Overlapping pair projectors on a graph of eight sites and eight bonds

Each site has d states, and Pᵢⱼ projects two sites on the pair state (i,j) = Σₖ|kk⟩/√d. Enclose the lowest eigenvalue E₀ of
  (a) H = −2P₁₂ − P₂₃ − 2P₂₄ − P₃₅ − 2P₄₆ − 2P₅₇ − 2P₅₈ − 2P₆₈, with d = 3
  (b) H = −3P₁₂ − P₂₃ − 2P₂₄ − P₃₅ − 2P₄₆ − 3P₅₇ − 2P₅₈ − 2P₆₈, with d = 3
  (c) H = −P₁₂ − P₂₃ − P₂₄ − P₃₅ − P₄₆ − P₅₇ − P₅₈ − P₆₈, with d = 4

Bounds, including intermediate ones, are rounded outwards (lower ones down, upper ones up). Percentages come from the rounded numbers as printed.

(a) Giving each term its own lowest eigenvalue, E₀ ≥ −14. Two projectors that share a site obey PP′P = P/d², so their ranges overlap by 1/d. Divide each bond's coupling into weights w for its two ends. Around one site, Σ wP is then at most the top eigenvalue of the Gram matrix with diagonal w and other entries √(ww′)/d. That matrix is diagonal plus rank one, so a number λ, no less than any w, is at least that eigenvalue if Σ w/(dλ − (d − 1)w) ≤ 1. Split −H into the left sides of
  2P₁₂ + P₂₃ + 2P₂₄ ≤ 2.91, as 2/4.73 + 1/6.73 + 2/4.73 ≤ 0.9943
  P₃₅ + 2P₅₇ + 2P₅₈ ≤ 2.91, as 1/6.73 + 2/4.73 + 2/4.73 ≤ 0.9943
  2P₄₆ + 2P₆₈ ≤ 8/3, as 2/4 + 2/4 = 1
So E₀ ≥ −1273/150 ≥ −8.4867.

For an upper bound, take a + b + c with a = (1,2)(3,4)(5,7)(6,8), b = (1,3)(2,4)(5,7)(6,8), c = (1,2)(3,8)(4,6)(5,7). Two such products, drawn together, form loops, and overlap by d^(loops − pairs). Pᵢⱼ multiplies that by 1 if i and j are an odd number of steps apart on a loop, by 1/d if an even number, and by 1/d² if on different loops. So
  ⟨a|H|a⟩ = −(6 + 8/9) = −62/9
  ⟨a|b⟩ = 1/3, ⟨a|H|b⟩ = −(1/3)(8 + 1/3 + 5/9) = −80/27
  ⟨a|c⟩ = 1/3, ⟨a|H|c⟩ = −(1/3)(8 + 6/9) = −26/9
  ⟨b|H|b⟩ = −(6 + 8/9) = −62/9
  ⟨b|c⟩ = 1/9, ⟨b|H|c⟩ = −(1/9)(10 + 1/3 + 3/9) = −32/27
  ⟨c|H|c⟩ = −(6 + 8/9) = −62/9
and ⟨H⟩ = [−62/9 + 2·(−80/27) + 2·(−26/9) − 62/9 + 2·(−32/27) − 62/9]/[1 + 2·(1/3) + 2·(1/3) + 1 + 2·(1/9) + 1] = −938/123 ≤ −7.6260.

Hence −8.4867 ≤ E₀ ≤ −7.6260, a gap of 14% of the trial energy's depth below the spectrum's mean (at −14/9). Numerically (uncertified) E₀ ≈ −8.0893, so the upper bound has 54% of the slack.

(b) Term by term, E₀ ≥ −16. Split −H into the left sides of
  3P₁₂ + P₂₃ + 2P₂₄ ≤ 3.67, as 3/5.01 + 1/9.01 + 2/7.01 ≤ 0.9951
  P₃₅ + 3P₅₇ + 2P₅₈ ≤ 3.67, as 1/9.01 + 3/5.01 + 2/7.01 ≤ 0.9951
  2P₄₆ + 2P₆₈ ≤ 8/3, as 2/4 + 2/4 = 1
So E₀ ≥ −1501/150 ≥ −10.0067.

For an upper bound, take 2a + 2b + c with a = (1,2)(3,4)(5,7)(6,8), b = (1,2)(3,8)(4,6)(5,7), c = (1,2)(3,7)(4,6)(5,8). So
  ⟨a|H|a⟩ = −(8 + 8/9) = −80/9
  ⟨a|b⟩ = 1/3, ⟨a|H|b⟩ = −(1/3)(10 + 6/9) = −32/9
  ⟨a|c⟩ = 1/9, ⟨a|H|c⟩ = −(1/9)(12 + 1/3 + 3/9) = −38/27
  ⟨b|H|b⟩ = −(8 + 8/9) = −80/9
  ⟨b|c⟩ = 1/3, ⟨b|H|c⟩ = −(1/3)(10 + 1/3 + 5/9) = −98/27
  ⟨c|H|c⟩ = −(7 + 9/9) = −8
and ⟨H⟩ = [4·(−80/9) + 8·(−32/9) + 4·(−38/27) + 4·(−80/9) + 4·(−98/27) − 8]/[4 + 8·(1/3) + 4·(1/9) + 4 + 4·(1/3) + 1] = −3448/363 ≤ −9.4986.

Hence −10.0067 ≤ E₀ ≤ −9.4986, a gap of 6.6% of the trial energy's depth below the spectrum's mean (at −16/9). Numerically E₀ ≈ −9.8007, so the upper bound has 59% of the slack.

(c) Term by term, E₀ ≥ −8. Split −H into the left sides of
  P₁₂ + P₂₃ + P₂₄ ≤ 1.5, as 1/3 + 1/3 + 1/3 = 1
  P₃₅ + P₅₇ + P₅₈ ≤ 1.5, as 1/3 + 1/3 + 1/3 = 1
  P₄₆ + P₆₈ ≤ 1.25, as 1/2 + 1/2 = 1
So E₀ ≥ −17/4 = −4.25.

For an upper bound, take a + b + c with a = (1,2)(3,4)(5,7)(6,8), b = (1,3)(2,4)(5,7)(6,8), c = (1,4)(2,3)(5,7)(6,8). So
  ⟨a|H|a⟩ = −(3 + 5/16) = −53/16
  ⟨a|b⟩ = 1/4, ⟨a|H|b⟩ = −(1/4)(4 + 1/4 + 3/16) = −71/64
  ⟨a|c⟩ = 1/4, ⟨a|H|c⟩ = −(1/4)(4 + 1/4 + 3/16) = −71/64
  ⟨b|H|b⟩ = −(3 + 5/16) = −53/16
  ⟨b|c⟩ = 1/4, ⟨b|H|c⟩ = −(1/4)(4 + 1/4 + 3/16) = −71/64
  ⟨c|H|c⟩ = −(3 + 5/16) = −53/16
and ⟨H⟩ = [−53/16 + 2·(−71/64) + 2·(−71/64) − 53/16 + 2·(−71/64) − 53/16]/[1 + 2·(1/4) + 2·(1/4) + 1 + 2·(1/4) + 1] = −59/16 = −3.6875.

Hence −4.25 ≤ E₀ ≤ −3.6875, a gap of 18% of the trial energy's depth below the spectrum's mean (at −1/2).